Cutting an 11-site piece of the triangular lattice into fragments: lower bounds in the attractive Hubbard model

The sites, with one orbital each, lie on a triangular grid:

   1
 2   3
   4   5   6   7
     8   9  10
  11

The 18 nearest-neighbour bonds are 1–2–…–7, 8–9–10, 1–3, 2–4, 3–5, 4–8, 5–8, 5–9, 6–9, 6–10, 7–10 and 8–11. The Hamiltonian is H = −t Σ hᵢⱼ + U Σ nᵢ↑nᵢ↓, where hᵢⱼ = Σσ (c†ᵢσ cⱼσ + h.c.) hops along a bond. Here t = 1 and U = −6, so energies are in units of t.

We bound E₀, the lowest energy of this finite lattice model with nine electrons, using interacting pieces of at most six sites.

Bounds are rounded outwards (lower ones down, upper ones up, after a tiny safety margin that can shift even round values). Gaps and percentages come from the printed numbers.

From above, the best determinant found gives −30.527 and a Lanczos vector of spin 1/2 over 152,460 determinants gives E₀ ≤ −32.419, with a hopping energy of −12.5. For a lower bound, put xᵢ = nᵢ − 1 and qᵢ = xᵢ²/2. Since Σxᵢ = −2, the on-site terms equal −6Σqᵢ + 6, and any multiple μ(Σxᵢ + 2) can be subtracted. If H is cut into pieces, E₀ is at least the sum of their lowest eigenvalues, each taken over all electron numbers N and spins S (Anderson's bound).

Start with the bonds. Each term is shared equally among those of the 18 pieces that contain it. Here μ = −1.2, which leaves a constant of 8.4. Like pieces share a row.

piece | how many | N, S | energy ≥
−h₁₂ − 3q₁ − 2q₂ + 0.6x₁ + 0.4x₂ | 2 | 2, 0 | −3.636
−h₁₃ − 3q₁ − 1.5q₃ + 0.6x₁ + 0.3x₃ | 2 | 2, 0 | −3.475
−h₂₃ − 2q₂ − 1.5q₃ + 0.4x₂ + 0.3x₃ | 4 | 2, 0 | −3.064
−h₃₄ − 1.5(q₃ + q₄) + 0.3(x₃ + x₄) | 4 | 2, 0 | −2.887
−h₃₅ − 1.5q₃ − 1.2q₅ + 0.3x₃ + 0.24x₅ | 5 | 2, 0 | −2.788
−h₈,₁₁ − 1.5q₈ − 6q₁₁ + 0.3x₈ + 1.2x₁₁ | 1 | 0, 0 | −5.251

So E₀ ≥ 8.4 − 2×3.636 − 2×3.475 − 4×3.064 − 4×2.887 − 5×2.788 − 5.251 = −48.817. The pieces' ground states disagree: ⟨q₈⟩ is 0.330 in {5, 8} but 0.500 in {8, 11} (the symmetry-averaged trial state has 0.386). Moving a little of a term to the piece where it contributes the higher energy raises the sum.

The next table tunes the shares, then adds a free-electron piece that spans the whole graph (its minimum is −Σ|one-electron levels|), and then lets overlapping pieces trade terms Sᵢ·Sⱼ, xᵢxⱼ and longer hops that cancel in the sum. Each entry has its own tuned μ. A piece that lies inside a larger one is dropped. A linking piece is a bond that those rings miss, with its neighbours if that makes at most six.

pieces | how many | sites in each | equal | tuned | free piece | trades | gap/hopping energy | seconds
bonds | 18 | 2 | −48.74 | −47.80 | −40.38 | −40.38 | 64% | 1.2
stars (a site and its neighbours) | 6 | 5–6 | −35.84 | −34.52 | −34.52 | −34.40 | 16% | 6.8
connected triples | 32 | 3 | −41.88 | −39.65 | −38.23 | −37.74 | 43% | 6.0
connected sets of four | 57 | 4 | −40.78 | −36.02 | −36.01 | −35.73 | 26% | 22
fused triangles (joined in pairs where they share a bond) with linking pieces | 7 | 4–5 | −36.58 | −35.84 | −35.81 | −35.67 | 26% | 0.9

For the stars, the three steps remove 39%, 0% and 4% of the equal shares' gap.

Here is a whole certificate on the stars, with the shares from the column “tuned” rounded. Here μ = −0.05, which leaves a constant of 6.1. Copies are images under the symmetry (1↔7, 2↔10, 3↔6, 4↔9). A piece's slack is its mean in the symmetry-averaged trial state less its bound.

piece | copies | N, S | energy ≥ | slack
−(h₁₂ + h₁₃ + h₂₃) − 0.95h₂₄ − 0.75h₃₄ − 0.55h₃₅ − 0.25h₄₅ − 6q₁ − 5.95q₂ − 6.1q₃ − 2.7q₄ + 0.15q₅ + 0.05(x₁ + x₂ + x₄) + 0.1x₅ | 2 | 2, 0 | −12.649 | 0.550
−0.05(h₂₄ + h₃₄ + h₄₅ + h₄₈) − 0.05(q₂ + q₃) − 0.35q₄ | 2 | tie, 2 to 8 electrons | −0.347 | 0.049
−0.2(h₃₄ + h₆₉) − 0.45(h₃₅ + h₅₆) − 0.7(h₄₅ + h₅₉) − 0.5(h₄₈ + h₈₉) − 0.6h₅₈ + 0.15(q₃ + q₆) − 2.9(q₄ + q₉) − 6.3q₅ − 1.55q₈ + 0.05(x₃ + x₆) − 0.15x₅ − 0.05x₈ | 1 | 5, 1/2 | −8.383 | 0.779
−0.45(h₄₈ + h₈₉) − 0.4h₅₈ − h₈,₁₁ − 0.05(q₄ + q₉) − 4.45q₈ − 6q₁₁ + 0.1x₈ + 0.05x₁₁ | 1 | 2, 0 | −6.372 | 0.249

So E₀ ≥ 6.1 − 2×12.649 − 2×0.347 − 8.383 − 6.372 = −34.647. The slacks of all copies add up to 2.226, which is this certificate's gap up to rounding, and 49% of that lies in the piece on {1, 2, 3, 4, 5} and its image. The best entry in the table of all the cuts gives −34.40 ≤ E₀ ≤ −32.419.